Barta and Temple with polynomials for a Coulomb-plus-linear potential in a ball

(a) A particle in the unit ball, with ψ = 0 on the boundary, has H = −∇² + V with V = 6/r − 2r (ħ²/2m = 1). E₀ is its lowest energy. Enclose E₀.
(b) As in (a), with V = 6/r − 12r.
(c) As in (a), with V = 6/r − 20r.

Bounds are rounded outwards (lower ones down, upper ones up), the second level without V is rounded down, and energy variances are rounded up. Gaps and percentages come from the rounded numbers as printed.

(a) The ground state has no node, so work among radial states. Here ∇²ψ = ψ″ + 2ψ′/r, with weight r².

If ψ > 0 inside, Barta's inequality gives E₀ ≥ inf U, where U = Hψ/ψ.

For ψ = (1 − r)(1 + 4r) = 1 + 3r − 4r², Hψ = 42 − 26r − 6r² + 8r³, and
  (1 − r)(1 + 4r)(U − 94/5) = 116/5 − 412r/5 + 346r²/5 + 8r³ = (r − 1/2)²(34 + 8r) + (216/5)(r − 7/12)² ≥ 0
so E₀ ≥ 94/5 = 18.8.

Without V the second level of this sector is 4π² > 39. As
  r(V − 4) = 6 − 4r − 2r² = (1 − r)(6 + 2r) ≥ 0
H's second level is E₁ ≥ 39 + 4 = 43 = ρ. If E₁ ≥ ρ, then (H − E₀)(H − ρ) ≥ 0, so a state of mean energy η < ρ and variance σ² gives Temple's bounds η − σ²/(ρ − η) ≤ E₀ ≤ η.

For ψ = 1 + 4r − 8r² + 3r³, (H − 22)ψ = −2/r + 50 − 174r + 186r² − 50r³ − 6r⁴. Averaging over the normalized measure, ⟨rⁿ⟩ = 3/(n + 3). Then
  ‖ψ‖² = ⟨1 + 8r − 58r³ + 88r⁴ − 48r⁵ + 9r⁶⟩ = 1 + 6 − 29 + 264/7 − 18 + 3 = 5/7
  (ψ, (H − 22)ψ) = ⟨−2/r + 42 + 42r − 916r² + 2236r³ − 2216r⁴ + 934r⁵ − 102r⁶ − 18r⁷⟩ = −3 + 42 + 63/2 − 2748/5 + 1118 − 6648/7 + 1401/4 − 34 − 27/5 = 1/28
  ‖(H − 22)ψ‖² = ⟨4/r² − 200/r + 3196 − 18144r + 49076r² − 69704r³ + 51396r⁴ − 16512r⁵ + 268r⁶ + 600r⁷ + 36r⁸⟩ = 12 − 300 + 3196 − 13608 + 147228/5 − 34852 + 154188/7 − 6192 + 268/3 + 180 + 108/11 = 8788/1155
so η = 22 + (1/28)/(5/7) = 441/20 and σ² = (8788/1155)/(5/7) − (1/20)² = 5623/528. Thus E₀ ≥ 441/20 − (5623/528)/(43 − 441/20) > 21.54.

So 21.54 ≤ E₀ ≤ 22.05, a gap of 4.6% of the kinetic energy (11.0). Numerically (uncertified) E₀ ≈ 21.904. On the same scale the lower bounds 18.80 and 21.54 miss it by 28% and 3.3%, and the upper by 1.3%.

(b) For ψ = (1 − r)(1 + 4r) = 1 + 3r − 4r², Hψ = 42 − 36r − 36r² + 48r³, and
  (1 − r)(1 + 4r)(U − 13) = 29 − 75r + 16r² + 48r³ = 48r(r − 5/8)² + 76(r − 375/608)² + 431/4864 ≥ 0
so E₀ ≥ 13.

As
  r(V + 6) = 6 + 6r − 12r² = (1 − r)(6 + 12r) ≥ 0
H's second level is E₁ ≥ 39 − 6 = 33 = ρ.

For ψ = 1 + 5r − 9r² + 3r³, (H − 16)ψ = −4/r + 68 − 182r + 102r² + 60r³ − 36r⁴. Averaging over the normalized measure, ⟨rⁿ⟩ = 3/(n + 3). Then
  ‖ψ‖² = ⟨1 + 10r + 7r² − 84r³ + 111r⁴ − 54r⁵ + 9r⁶⟩ = 1 + 15/2 + 21/5 − 42 + 333/7 − 81/4 + 3 = 143/140
  (ψ, (H − 16)ψ) = ⟨−4/r + 48 + 194r − 1432r² + 2412r³ − 1200r⁴ − 414r⁵ + 504r⁶ − 108r⁷⟩ = −6 + 48 + 291/2 − 4296/5 + 1206 − 3600/7 − 621/4 + 168 − 162/5 = 51/140
  ‖(H − 16)ψ‖² = ⟨16/r² − 544/r + 6080 − 25568r + 46516r² − 28680r³ − 16332r⁴ + 25344r⁵ − 3744r⁶ − 4320r⁷ + 1296r⁸⟩ = 48 − 816 + 6080 − 19176 + 139548/5 − 14340 − 48996/7 + 9504 − 1248 − 1296 + 3888/11 = 7556/385
so η = 16 + (51/140)/(143/140) = 2339/143 and σ² = (7556/385)/(143/140) − (51/143)² < 19.1. Thus E₀ ≥ 2339/143 − 19.1/(33 − 2339/143) > 15.20.

So 15.20 ≤ E₀ ≤ 16.36, a gap of 10% of the kinetic energy (11.6). Numerically (uncertified) E₀ ≈ 16.149. On the same scale the lower bounds 13.00 and 15.20 miss it by 27% and 8.2%, and the upper by 1.8%.

(c) For ψ = (1 − r)(1 + 4r) = 1 + 3r − 4r², Hψ = 42 − 44r − 60r² + 80r³, and
  (1 − r)(1 + 4r)(U − 15/2) = 69/2 − 133r/2 − 30r² + 80r³ = (r − 2/3)²(230/3 + 80r) + 23/54 + r/6 ≥ 0
so E₀ ≥ 15/2 = 7.5.

As
  r(V + 14) = 6 + 14r − 20r² = (1 − r)(6 + 20r) ≥ 0
H's second level is E₁ ≥ 39 − 14 = 25 = ρ.

For ψ = 1 + 5r − 9r² + 3r³, (H − 12)ψ = −4/r + 72 − 170r + 26r² + 144r³ − 60r⁴. Averaging over the normalized measure, ⟨rⁿ⟩ = 3/(n + 3). Then
  ‖ψ‖² = ⟨1 + 10r + 7r² − 84r³ + 111r⁴ − 54r⁵ + 9r⁶⟩ = 1 + 15/2 + 21/5 − 42 + 333/7 − 81/4 + 3 = 143/140
  (ψ, (H − 12)ψ) = ⟨−4/r + 52 + 226r − 1484r² + 2020r³ − 84r⁴ − 1518r⁵ + 972r⁶ − 180r⁷⟩ = −6 + 52 + 339/2 − 4452/5 + 1010 − 36 − 2277/4 + 324 − 54 = −3/20
  ‖(H − 12)ψ‖² = ⟨16/r² − 576/r + 6544 − 24688r + 31492r² + 12376r³ − 56924r⁴ + 27888r⁵ + 17616r⁶ − 17280r⁷ + 3600r⁸⟩ = 48 − 864 + 6544 − 18516 + 94476/5 + 6188 − 24396 + 10458 + 5872 − 5184 + 10800/11 = 1486/55
so η = 12 + (−3/20)/(143/140) = 1695/143 and σ² = (1486/55)/(143/140) − (21/143)² < 26.5. Thus E₀ ≥ 1695/143 − 26.5/(25 − 1695/143) > 9.83.

So 9.83 ≤ E₀ ≤ 11.86, a gap of 17% of the kinetic energy (12.1). Numerically (uncertified) E₀ ≈ 11.432. On the same scale the lower bounds 7.50 and 9.83 miss it by 32% and 13%, and the upper by 3.5%.